Casimir bounds for V₁₂ as a truncated tetrahedron

Sites 1, 5…12 are V³⁺ (s = 1); sites 2, 3, 4 are V⁴⁺ (s = 1/2). H = Σ J Sᵢ·Sⱼ over 18 bonds (model values, cm⁻¹):
J = 100 on 2–3, 2–4, 3–4
J = 40 on 1–2, 3–9, 4–5
J = 30 on 1–11, 1–12, 5–6, 5–7, 6–12, 7–8, 8–9, 9–10, 10–11
J = 10 on 6–7, 8–10, 11–12
Bound E₀, the lowest of its 157,464 energies, by splitting H into solvable pieces.

Bounds are rounded outwards (lower ones down, upper ones up). Gaps, the slack and its shares come from the printed numbers.

If H is a sum of pieces, E₀ is at least the sum of their lowest eigenvalues. S(A) sums the spins on the sites A, so S(A)² = Σ s(s+1) + 2Σ Sᵢ·Sⱼ. Two such spins of sizes a and b, coupled to c (written a ⊗ b → c), have S(A)·S(B) = [c(c+1) − a(a+1) − b(b+1)]/2. Images are under the 6 symmetries generated by (1 9)(2 3)(6 7)(8 12)(10 11) and (1 5 9)(2 4 3)(6 8 11)(7 10 12).

Minimizing each bond, E₀ ≥ −3×40×(1/2)×(1 + 1) − 9×30×1×(1 + 1) − 3×100×(1/2)×(1/2 + 1) − 3×10×1×(1 + 1) = −945. That would need S₆·S(5,7,12) = −3×2 = −6, below its minimum −4.

A star is a site with some of its neighbours. A linear program shares the couplings among stars:
  40 S₂·S(1,3,4) ≥ −40×(1/2)×(2 + 1) = −60; likewise S₃·S(2,4,9) and S₄·S(2,3,5)
  5 S₆·S(5,7,12) ≥ −5×1×(3 + 1) = −20 [6 images]
  15 S₁·S(11,12) ≥ −15×1×(2 + 1) = −45; likewise S₅·S(6,7) and S₉·S(8,10)
  10 S₂·S(3,4) ≥ −10×(1/2)×(1 + 1) = −10; likewise S₃·S(2,4) and S₄·S(2,3)
  10 S₆·S(5,12) ≥ −10×1×(2 + 1) = −30; likewise S₇·S(5,8), S₈·S(7,9), S₁₀·S(9,11), S₁₁·S(1,10) and S₁₂·S(1,6)
Pairs in several pieces get their full J: 15 + 10 + 5 = 30 on 1–11; 2×40 + 2×10 = 100 on 2–3; 2×5 = 10 on 6–7; 2×10 + 2×5 = 30 on 6–12 (and pairs equivalent by symmetry). So E₀ ≥ −3×60 − 6×20 − 3×45 − 3×10 − 6×30 = −645. No weights do better: ⟨Sᵢ·Sⱼ⟩ = −0.5 on 1–2, 2–3, 2–4, 3–4, 3–9, 4–5; −1.5 on 1–11, 1–12, 5–6, 5–7, 6–12, 7–8, 8–9, 9–10, 10–11; −1 on 6–7, 8–10, 11–12 obeys all such inequalities at this energy. But it makes S(1,11,12)² = 6 + 2×(−2×1.5 − 1) = −2, below its minimum 0.

Adding triangles:
  5 S₁·S(2,11,12) ≥ −5×1×(5/2 + 1) = −17.5; likewise S₅·S(4,6,7) and S₉·S(3,8,10)
  35 S₂·S(1,3,4) ≥ −35×(1/2)×(2 + 1) = −52.5; likewise S₃·S(2,4,9) and S₄·S(2,3,5)
  5 S(1,11,12)² ≥ 0; likewise S(5,6,7)² and S(8,9,10)²
  15 S(2,3,4)² ≥ 15×(1/2)×(3/2) = 11.25
  15 S₆·S(5,12) ≥ −15×1×(2 + 1) = −45; likewise S₇·S(5,8), S₈·S(7,9), S₁₀·S(9,11), S₁₁·S(1,10) and S₁₂·S(1,6)
Pairs in several pieces get their full J: 35 + 5 = 40 on 1–2; 15 + 10 + 5 = 30 on 1–11; 2×35 + 30 = 100 on 2–3; 2×15 = 30 on 6–12 (and pairs equivalent by symmetry). Subtract the squares' s(s+1) terms, 45×2 + 45×0.75 = 123.75. So E₀ ≥ −3×17.5 − 3×52.5 + 11.25 − 6×45 − 123.75 = −592.5.

S(A)², S(B)² and S(A)·S(B) commute, so mixed pieces are solvable too, bonded or not:
  15 S₁·S(2,11,12) + 3 S(2,11,12)² is least at 1 ⊗ 5/2 → 3/2: 15×(−7/2) + 3×(35/4) = −105/4 [3 images]
  −(75/14) S(1,2)·S(3,4) + (25/14) S(1,2)² + (75/56) S(3,4)² is least at 3/2 ⊗ 1 → 5/2: −(75/14)×(3/2) + (25/14)×(15/4) + (75/56)×2 = 75/56 [3 images]
  (150/7) S₂·S(1,3,4) + (75/28) S(1,3,4)² is least at 1/2 ⊗ 2 → 3/2: (150/7)×(−3/2) + (75/28)×6 = −225/14 [3 images]
  3 S₆·S(5,7,12) + (1/2) S(5,7,12)² is least at 1 ⊗ 3 → 2: 3×(−4) + (1/2)×12 = −6 [6 images]
  −S(6,10)·S(7,8) + S(7,8)² is least at 2 ⊗ 1 → 3: −2 + 2 = 0 [3 images]
  (1675/56) S(2,3,4)² ≥ (1675/56)×(1/2)×(3/2) = 5025/224
  11 S₆·S(5,12) − (1/2) S(5,12)² is least at 1 ⊗ 2 → 1: 11×(−3) − (1/2)×6 = −36 [6 images]
  −6 S₂·S₁₁ ≥ −6×(1/2)×1 = −3; likewise S₂·S₁₂, S₃·S₈, S₃·S₁₀, S₄·S₆ and S₄·S₇
Pairs in several pieces get their full J: 150/7 + 15 + 25/7 = 40 on 1–2; 75/14 − 75/14 = 0 on 1–3; 1 − 1 = 0 on 1–6, 6–8; 15 + 11 + 3 + 1 = 30 on 1–11; 1675/28 + 2×150/7 + 75/14 + 75/28 − 2×75/14 = 100 on 2–3; 6 − 6 = 0 on 2–11; 6 + 2×3 − 2×1 = 10 on 6–7; 2×11 + 2×3 + 2 = 30 on 6–12 (and pairs equivalent by symmetry). Subtract the squares' s(s+1) terms, (1131/28)×2 + (7179/56)×(3/4) = 39633/224. So E₀ ≥ −3×105/4 + 3×75/56 − 3×225/14 − 6×6 + 5025/224 − 6×36 − 6×3 − 39633/224 = −30657/56.

Any state's mean energy bounds E₀ from above. A collinear state with 2, 4, 6, 7, 9, 11 down frustrates 1–12, 2–4, 6–7, 8–10 and gives −8×30 − 2×25 − 3×20 − 10 + 2×10 + 25 + 30 = −285. In a coupled state Sᵢ acts as gᵢS(A) (projection theorem), with g = 1 at first. Joining A to B adds the energy K times the product S(A)·S(B), where K = Σ J gᵢgⱼ over the bonds between them:
  Align S(1,10) to 2: g = 1/2.
  S₄ with S₅, 1/2 ⊗ 1 → 1/2: product (0.75 − 0.75 − 2)/2 = −1, K = 40, energy −40; g scales by (0.75 − 1)/0.75 = −1/3 and 4/3.
  S(4,5) with S₇, 1/2 ⊗ 1 → 1/2: product (0.75 − 0.75 − 2)/2 = −1, K = 30×(4/3) = 40, energy −40; g scales by (0.75 − 1)/0.75 = −1/3 and 4/3.
  S(4,5,7) with S₈, 1/2 ⊗ 1 → 1/2: product (0.75 − 0.75 − 2)/2 = −1, K = 30×(4/3) = 40, energy −40; g scales by (0.75 − 1)/0.75 = −1/3 and 4/3.
  S(4,5,7,8) with S₉, 1/2 ⊗ 1 → 1/2: product (0.75 − 0.75 − 2)/2 = −1, K = 30×(4/3) = 40, energy −40; g scales by (0.75 − 1)/0.75 = −1/3 and 4/3.
  S(1,10) with S₁₁, 2 ⊗ 1 → 1: product (2 − 6 − 2)/2 = −3, K = 2×30×(1/2) = 30, energy −90; g scales by (6 − 3)/2 = 3/2 and −1/2.
  S₂ with S(4,5,7,8,9), 1/2 ⊗ 1/2 → 1: product (2 − 0.75 − 0.75)/2 = 0.25, K = 100×(1/81) = 100/81, energy 25/81; g scales by 1/2 and 1/2.
  S(2,4,5,7,8,9) with S₃, 1 ⊗ 1/2 → 1/2: product (0.75 − 2 − 0.75)/2 = −1, K = 100×(1/2) + 100×(1/162) + 40×(2/3) = 6260/81, energy −6260/81; g scales by (2 − 1)/0.75 = 4/3 and −1/3.
  S(1,10,11) with S(2,3,4,5,7,8,9), 1 ⊗ 1/2 → 1/2: product (0.75 − 2 − 0.75)/2 = −1, K = 40×(2/3)×(3/4) + 10×(−8/27)×(3/4) + 30×(3/4)×(8/9) = 340/9, energy −340/9; g scales by (2 − 1)/0.75 = 4/3 and −1/3.
  S(1…5,7…11) with S₆, 1/2 ⊗ 1 → 3/2: product (3.75 − 0.75 − 2)/2 = 0.5, K = 30×(8/729) + 10×(−8/243) = 0, energy 0; g scales by (0.75 + 0.5)/3.75 = 1/3 and 2/3.
  S(1…11) with S₁₂, 3/2 ⊗ 1 → 1/2: product (0.75 − 3.75 − 2)/2 = −2.5, K = 30×(1/3) + 30×(2/3) + 10×(−2/9) = 250/9, energy −625/9.
So E₀ ≤ −4×40 − 90 + 25/81 − 6260/81 − 340/9 − 625/9 = −35170/81, with S = 1/2.

method | certified E₀ | relative gap to −481.97
18 bonds | ≥ −945.00 | 96.1%
+ 48 stars | ≥ −645.00 | 34%
+ 4 triangles | ≥ −592.50 | 23%
31 pieces as above | ≥ −547.45 | 14%
best mixed pieces found on pairs, ≤ 6 connected sites, stars or bicliques (0.1 s) | ≥ −545.68 | 13%
SDP, ⟨O†O⟩ ≥ 0 for O linear in the spins (14 moments, <0.1 s) | ≥ −724.45 | 50%
SDP, O quadratic (372 moments, 0.4 s) | ≥ −501.34 | 4.0%
collinear | ≤ −285.00 | 41%
coupled | ≤ −434.19 | 9.9%
matrix-product state (80 multiplets kept, S = 1/2, 2 s) | ≤ −481.97 | 0

Uncertified ⟨Sᵢ·Sⱼ⟩, averaged over images, in the matrix-product state (coupled state in brackets): −0.680 (−0.722) on 1–2, −1.174 (−0.944) on 1–11, −0.221 (−0.168) on 2–3, 0.472 (0.254) on 6–7, −1.521 (−1.500) on 6–12. The last split's slack, −481.97 + 547.45 = 65.48, divides among its pieces by how far their means in that state (from unrounded correlations) exceed their minima:
piece | mean | minimum | share with images
11 S₆·S(5,12) − 0.5 S(5,12)² | −32.33 | −36 | 34%
3 S₆·S(5,7,12) + 0.5 S(5,7,12)² | −4.47 | −6 | 14%
−(75/14) S(1,2)·S(3,4) + (25/14) S(1,2)² + (75/56) S(3,4)² | 4.15 | 75/56 | 13%
(150/7) S₂·S(1,3,4) + (75/28) S(1,3,4)² | −13.7 | −225/14 | 11%
15 S₁·S(2,11,12) + 3 S(2,11,12)² | −24.1 | −26.25 | 10%
−6 S₂·S₁₁ | −2.12 | −3 | 8%
(1675/56) S(2,3,4)² | 27.6 | 5025/224 | 8%
−S(6,10)·S(7,8) + S(7,8)² | 0.63 | 0 | 3%
Rounding makes the shares total 101%.